²⁸Na in Elliott's model with Majorana exchange and pairing: Casimir bounds

²⁸Na is modelled as three protons and nine neutrons in the sd shell, a finite basis of six oscillator orbitals, outside ¹⁶O. In MeV,
H = −0.02 Q·Q − 0.2 M − 0.2 P,
where Q = Σ √(16π/5) r²Y₂ is Elliott's quadrupole operator within the shell (oscillator length 1), M sums the exchange of positions over all pairs, and P is isovector pairing, which has the eigenvalue 6 on one fully coherent L = S = 0 pair. Bound the ground-state energy E.

After allowing for any numerical error, bounds are rounded outwards (lower ones down, upper ones up). Gaps come from the printed numbers.

E is at least the sum of the terms' separate minima, which group theory bounds. Q·Q = 4C − 3L(L + 1) ≤ 4C, with the SU(3) Casimir C = λ² + μ² + λμ + 3λ + 3μ. The orbital symmetry is a Young diagram of 12 boxes, with at most four columns (for the four spin–isospin states), the first two holding at least 9. Its greatest C comes from giving its rows to orbitals (n_z, n_x, n_y) in an extreme order, with λ = Σ(n_z − n_x) and μ = Σ(n_x − n_y). For [4 3 2 2 1],
4·(2,0,0) + 3·(1,1,0) + 2·(1,0,1) + 2·(0,2,0) + (0,1,1) = (13, 8, 3), so (λ, μ) = (5, 5) and C = 105.
M is fixed by the diagram, as pairs in a row minus pairs in a column: 11 − 17 = −6.
The best eight of the ten diagrams are:
diagram | quanta | (λ, μ) | C | M | −0.08 C − 0.2 M
[4 3 2 2 1] | (13, 8, 3) | (5, 5) | 105 | −6 | −7.2
[4 3 2 1 1 1] | 4·(2,0,0) + 3·(1,1,0) + 2·(1,0,1) + (0,2,0) + (0,1,1) + (0,0,2) = (13, 6, 5) | (7, 1) | 81 | −9 | −4.68
[3 3 3 2 1] | 3·(2,0,0) + 3·(1,1,0) + 3·(0,2,0) + 2·(1,0,1) + (0,1,1) = (11, 10, 3) | (1, 7) | 81 | −9 | −4.68
[4 2 2 2 2] | 4·(2,0,0) + 2·(1,1,0) + 2·(1,0,1) + 2·(0,2,0) + 2·(0,1,1) = (12, 8, 4) | (4, 4) | 72 | −10 | −3.76
[4 2 2 2 1 1] | 4·(2,0,0) + 2·(1,1,0) + 2·(1,0,1) + 2·(0,2,0) + (0,1,1) + (0,0,2) = (12, 7, 5) | (5, 2) | 60 | −12 | −2.4
[3 3 2 2 2] | 3·(2,0,0) + 3·(1,1,0) + 2·(1,0,1) + 2·(0,2,0) + 2·(0,1,1) = (11, 9, 4) | (2, 5) | 60 | −12 | −2.4
[3 3 3 1 1 1] | 3·(2,0,0) + 3·(1,1,0) + 3·(1,0,1) + (0,2,0) + (0,1,1) + (0,0,2) = (12, 6, 6) | (6, 0) | 54 | −12 | −1.92
[3 3 2 2 1 1] | 3·(2,0,0) + 3·(1,1,0) + 2·(1,0,1) + 2·(0,2,0) + (0,1,1) + (0,0,2) = (11, 8, 5) | (3, 3) | 45 | −14 | −0.8

The SO(5) quasi-spin Casimir gives P = (12 − v)(18 − v)/8 + [t(t + 1) − T(T + 1)]/2, when v nucleons of isospin t are unpaired. For T ≥ 3, its greatest values are 17 at (v, t, T) = (0, 0, 4), 15 at (2, 1, 3), 14 at (2, 0, 3), 11 at (2, 1, 4) and 11 at (4, 2, 3). Together, E ≥ −7.2 − 0.2·17 = −10.6 MeV.

The density-matrix conditions DQG (⟨O†O⟩ ≥ 0 for O quadratic in the nucleon operators) and T1, T2 (⟨O†O + OO†⟩ ≥ 0 for cubic O), averaged over isospin with ⟨T²⟩ ≥ 12, treat the terms together. The caps Q·Q ≤ 420, M ≤ −6 and P ≤ 17 can be added to them. Gaps to the best upper bound are shares of the quadrupole energy's cap, 8.4 MeV, and the relaxations' means are uncertified.
method | bound | gap | ⟨Q·Q⟩ | ⟨M⟩ | ⟨P⟩ | time
separate minima | ≥ −10.60 | 24% | – | – | – | –
DQG | ≥ −21.22 | 151% | 856.32 | −0.16 | 20.58 | 80 ms
DQG, caps | ≥ −10.60 | 24% | 420.00 | −6.00 | 17.00 | 80 ms
DQG, T1, T2 | ≥ −12.44 | 46% | 495.96 | −2.90 | 15.47 | 0.8 s
DQG, T1, T2, caps | ≥ −10.60 | 24% | 420.00 | −6.00 | 17.00 | 0.7 s
Hartree–Fock | ≤ −7.33 | – | 362.48 | −6.03 | 6.47 | 0.2 s
diagonalization | ≤ −8.55 | – | 403.61 | −6.02 | 8.41 | 0.7 s

The DQG optimum exceeds Q·Q's cap by 436.32, M's cap by 5.84 and P's cap by 3.58. Adding one cap alone raises its bound to −12.61 for Q·Q, −18.71 for M and −20.65 for P. With T1 and T2, the optimum exceeds Q·Q's cap by 75.96 and M's cap by 3.1. Bounding only the mean of T² admits states of lower isospin, for which these caps needn't hold. In the best trial state, the terms fall short of their caps by 0.02·(420 − 403.61) ≈ 0.33 MeV (Q·Q), 0.2·(−6 − (−6.02)) ≈ 0.004 MeV (M) and 0.2·(17 − 8.41) ≈ 1.72 MeV (P). In all, −10.60 ≤ E ≤ −8.55 MeV. Any other diagram raises the separate minima by at least 2.52, and E is at most 2.05 above them, so the ground state has weight at least 1 − 2.05/2.52 ≥ 0.18 in [4 3 2 2 1].